Local-energy lower bounds in the S sector of charges −2, −3, +3 with masses 3, 1, ∞

Particles 1, 2 and 3 have charges −2, −3, +3 and masses 3, 1, ∞, and move in continuous space. With ħ = 1,
H = p₁²/6 + p₂²/2 − 6/r₁ − 9/r₂ + 6/r₁₂,
where r₁ and r₂ are measured from particle 3.
The S sector has L = 0 and even parity. Its continuum starts at E∞ = −54, the 1s energy of the pair (1, 3). Bound the bottom E₁ of its spectrum from below without knowing any higher level, with gaps relative to the binding energy B = E∞ − E₁.

Bounds and the final range are rounded outwards (lower ends down, upper ends up). Gaps come from the printed numbers.

Barta's inequality. Take φ = exp(−S), which needn't be normalizable. Writing ψ = φf gives ⟨H⟩ = ∫ |φ|² Σᵢ|∇ᵢf|²/(2mᵢ) + ⟨Hφ/φ⟩, so E₁ is at least the infimum of the local energy Hφ/φ = V + Σᵢ(ΔᵢS − |∇ᵢS|²)/(2mᵢ). The poles of the potential V cancel if S's slope in each distance is exactly that pair's reduced mass times its attraction, here 3 × 6, 1 × 9 and −0.75 × 6. That gives S₀ = 18r₁ + 9r₂ − 4.5r₁₂ and, with θᵢ the angle at particle i,
Hφ/φ = −108 + 27 cos θ₁ + 40.5 cos θ₂.
This is least on a straight line, since a stationary triangle would need all three cosines' coefficients to share a strict sign. With particle 1, 2 or 3 in the middle it is −94.5, −121.5 or −40.5, so E₁ ≥ −121.5. Dropping the repulsion gives −94.5, which is better. From above, 126 Hylleraas terms give E₁ ≤ −60.434, which sets the scale B ≈ 6.434.

Cubic corrections. Take S = S₀ + P/(ℓ² + r₁² + r₂²) with ℓ = 0.3, where the cubic P leaves those slopes unchanged wherever two particles meet. Hφ/φ is concave in P, so the best P solves a convex problem. Its terms were dropped one at a time, always the one least missed on a sample of triangles. The table admits them in the reverse order, and gives the best bound so far:
term added | E₁ ≥ | gap/B
r₁(r₂² − r₁₂²) | −121.5 | 9.5
r₁₂² | −104.2 | 6.8
r₂³ | −93 | 5.1
r₁³ | −88.1 | 4.3
r₂(r₁² − r₁₂²) | −86.2 | 4.0
r₁₂³ | −82 | 3.4
[r₁r₂(r₁ + r₂ − r₁₂) + r₁₂(r₁² + r₂²)/2] | −76.9 | 2.6
r₂² | −75.5 | 2.3
r₁² | −75.1 | 2.3
r₁₂(r₁² − r₂²) | −74.9 | 2.2
With all the terms, ℓ = 0.05 gives −79.1, ℓ = 0.1 gives −77 and ℓ = 0.6 gives −77.7.

Certificates. Clearing denominators turns Hφ/φ − E into a polynomial of degree 11, and its Bernstein coefficients are checked to be nonnegative on boxes of size and shape that cover all triangles, however large. With P's coefficients rounded, which can cost a little,
P = 0.39r₁₂² − 2.7r₁(r₂² − r₁₂²) proves E₁ ≥ −104.3;
P = 0.95r₁₂² − 2.7r₁³ − 3r₂³ − 1.5r₁(r₂² − r₁₂²) proves E₁ ≥ −88.3;
P = 0.45r₂² + 0.85r₁₂² − 8.6r₁³ − 6.8r₂³ − 3.7r₁₂³ − 5.4r₁(r₂² − r₁₂²) − 5.1r₂(r₁² − r₁₂²) + 5.8[r₁r₂(r₁ + r₂ − r₁₂) + r₁₂(r₁² + r₂²)/2] proves E₁ ≥ −75.8. On a few triangles, the local energy of S₀ compares as follows with that for the last P, whose three parts use the unrounded slopes:
r₁, r₂, r₁₂ | Hφ/φ for S₀ | S's three slopes | V | terms linear in S | quadratic term | Hφ/φ
0.1, 0.2, 0.1 | −95 | 16.6, 5.78, −1.64 | −45.0 | 60.7 | −64.2 | −48.5
0.1, 0.2, 0.2 | −66 | 16.9, 6.28, −0.579 | −75 | 73 | −63 | −65
0.1, 0.5, 0.4 | −95 | 17.8, 2.08, 0.757 | −63 | 63 | −53 | −53
0.1, 0.5, 0.6 | −41 | 19.1, 3.72, −1.08 | −68.0 | 65.7 | −57.3 | −59.6
0.2, 0.1, 0.1 | −122 | 12.6, 8.90, −1.60 | −60 | 92 | −75 | −43
0.3, 0.4, 0.5 | −59 | 14.3, 4.64, 0.688 | −30.50 | 16.85 | −49.70 | −63.35
0.5, 0.2, 0.4 | −96 | 8.79, 9.61, 1.13 | −42 | 54 | −60 | −48
0.6, 0.8, 1 | −59 | 14.3, 4.16, 0.414 | −15 | 7 | −46 | −54

What holds the cubic bound down at ℓ = 0.3. The dual optimum (uncertified) is a distribution over the triangles where Hφ/φ is least. Each row merges nearby triangles and shows the heaviest:
weight | r₁, r₂, r₁₂
54% | 0.142, 0.224, 0.321
17% | ≈ 0, 0.188, 0.188 (flat)
13% | 0.0569, 0.0569, ≈ 0 (flat)
9% | infinitely large, as 1.00 : 1.00 : ≈ 0 (flat)
5% | infinitely large, as 1.00 : ≈ 0 : 1.00 (flat)
2% | 0.145, ≈ 0, 0.145 (flat)
< 1% | all others

Higher degrees. Take S = S₀ + P/(ℓ² + r₁² + r₂²)ⁿ, with P of degree 2n + 1 and ℓ from a coarse scan:
n | coefficients | ℓ | E₁ ≥ | gap/B | seconds
1 | 10 | 0.3 | −74.9 | 2.2 | 0.7
2 | 40 | 0.2 | −62.25 | 0.28 | 4
3 | 98 | 0.1 | −60.885 | 0.070 | 30
So −60.885 ≤ E₁ ≤ −60.434. The binding energy lies between 6.434 and 6.885.